Free energy of a four-state model with exclusions on the square lattice

Each site of the infinite square lattice is in one of the states a, b, c, d. Nearest neighbours must form one of the pairs aa, ab, bc, bd, in either order. The states have activities (1, 1, 2, 2). Bound κ = lim Z^(1/N), where Z sums these weights on a rectangle of N sites with free boundaries. The free energy per site is −kT ln κ.

Bounds are rounded outwards (lower ones down, upper ones up), and the gaps between them come from the printed numbers.

Let λₙ and μₙ be the growth factors of Z per row on an open strip and on a cylinder, with rows of n sites. Building Z column by column instead uses a matrix S that is symmetric, because the weights are mirror symmetric. Rayleigh's principle for S, with half of a strip as trial vector, gives κ^(n−m) ≥ λₙ/λₘ for odd m < n, and tr Sⁿ gives κⁿ ≤ μₙ for even n (Calkin–Wilf).

Each growth factor is the top eigenvalue of a transfer matrix T. Rows equivalent under spatial symmetry or exchanging c with d form one class, as do those joined by a slash, which continue alike. Entry (i, j) sums the weights of all rows of class j that can follow one of class i. Rows that are forbidden, or that nothing can follow, are left out.

Strip of 1, on a, b, c: T = [1 1 0; 1 0 4; 0 1 0] has the characteristic factor x³ − x² − 5x + 4, so λ₁ ≈ 2.3914.
Strip of 2, on aa, ab, bc: T = [1 2 0; 1 1 4; 0 1 4] has the characteristic factor x³ − 6x² + 3x + 8, so λ₂ ≈ 5.1055. Closing it changes nothing, so μ₂ = λ₂.
Strip of 3, on aaa, aab, aba, abc, bab, bcb, cbc/cbd: T = [1 2 1 0 1 0 0; 1 1 1 4 0 0 0; 1 2 0 0 1 4 0; 0 1 0 0 1 4 0; 1 0 1 8 0 0 16; 0 0 1 8 0 0 16; 0 0 0 0 1 4 0] maps (7, 9, 18, 17, 37, 36, 16) to (80, 102, 206, 190, 417, 410, 181), so 190/17 ≤ λ₃ ≤ 206/18. Numerically, λ₃ ≈ 11.319.
Cylinder of 3, on aaa, aab: T = [1 3; 1 2], so μ₃ = (3 + √13)/2 ≈ 3.3028.
Strip of 4, on aaaa, aaab, aaba, aabc, abab, abcb, baab, babc, bcbc/bcbd: T = [1 2 2 0 2 0 1 0 0; 1 1 2 4 1 0 0 4 0; 1 2 1 0 1 4 1 0 0; 0 1 0 0 1 4 1 0 0; 1 1 1 4 1 4 0 4 16; 0 0 1 4 1 4 0 4 16; 1 0 2 8 0 0 0 0 0; 0 1 0 0 1 4 0 4 16; 0 0 0 0 1 4 0 4 16], so λ₄ ≈ 25.284.
Cylinder of 4, on aaaa, aaab, abab, abcb, bcbc/bcbd: T = [1 4 2 0 0; 1 3 1 4 0; 1 2 1 8 16; 0 1 1 8 16; 0 0 1 8 16] maps (1, 2, 8, 8, 8) to (25, 47, 205, 202, 200), so 47/2 ≤ μ₄ ≤ 205/8. Numerically, μ₄ ≈ 25.098.

Each eigenvalue lies between a Rayleigh quotient and the largest ratio (Tv)ᵢ/vᵢ of a positive vector (Collatz–Wielandt), and what follows uses those enclosures unrounded, or the exact values. The table takes the best m, and gives the least gap so far in ln κ over the estimated entropy, Δ ≈ 0.530 per site. The time at n = 5 includes finding μ₅.
n | m | κ ≥ | κ ≤ | gap/Δ | time
2 | 1 | 2.1349 | 2.2596 | 11% | <0.01 s
3 | 1 | 2.1755 | – | 7.2% | <0.01 s
4 | 3 | 2.2338 | 2.2383 | 0.38% | <0.01 s
5 | 3 | 2.2355 | – | 0.24% | 0.02 s
6 | 5 | 2.23788 | 2.23805 | 0.014% | 0.06 s
7 | 5 | 2.237945 | – | 0.0089% | 0.05 s
8 | 7 | 2.2380340 | 2.2380403 | 0.00053% | 2 s
9 | 7 | 2.2380364 | – | 0.00033% | 2 s

Parity matters here: μ₃^(1/3) = 1.489 is below κ.

Altogether 2.2380364 ≤ κ ≤ 2.2380403, so 0.8055988 ≤ ln κ ≤ 0.8056007. With all weights raised to the powers 1 ∓ 0.005, μ₈ gives κ ≤ 2.2349641 and κ ≤ 2.2411231. As ln κ is convex in that power, chords to κ ≥ 2.2380364 bound its slope, the mean log weight per site: 0.27474 ≤ ⟨ln w⟩ ≤ 0.27565. So the entropy has 0.52994 ≤ ln κ − ⟨ln w⟩ ≤ 0.53087.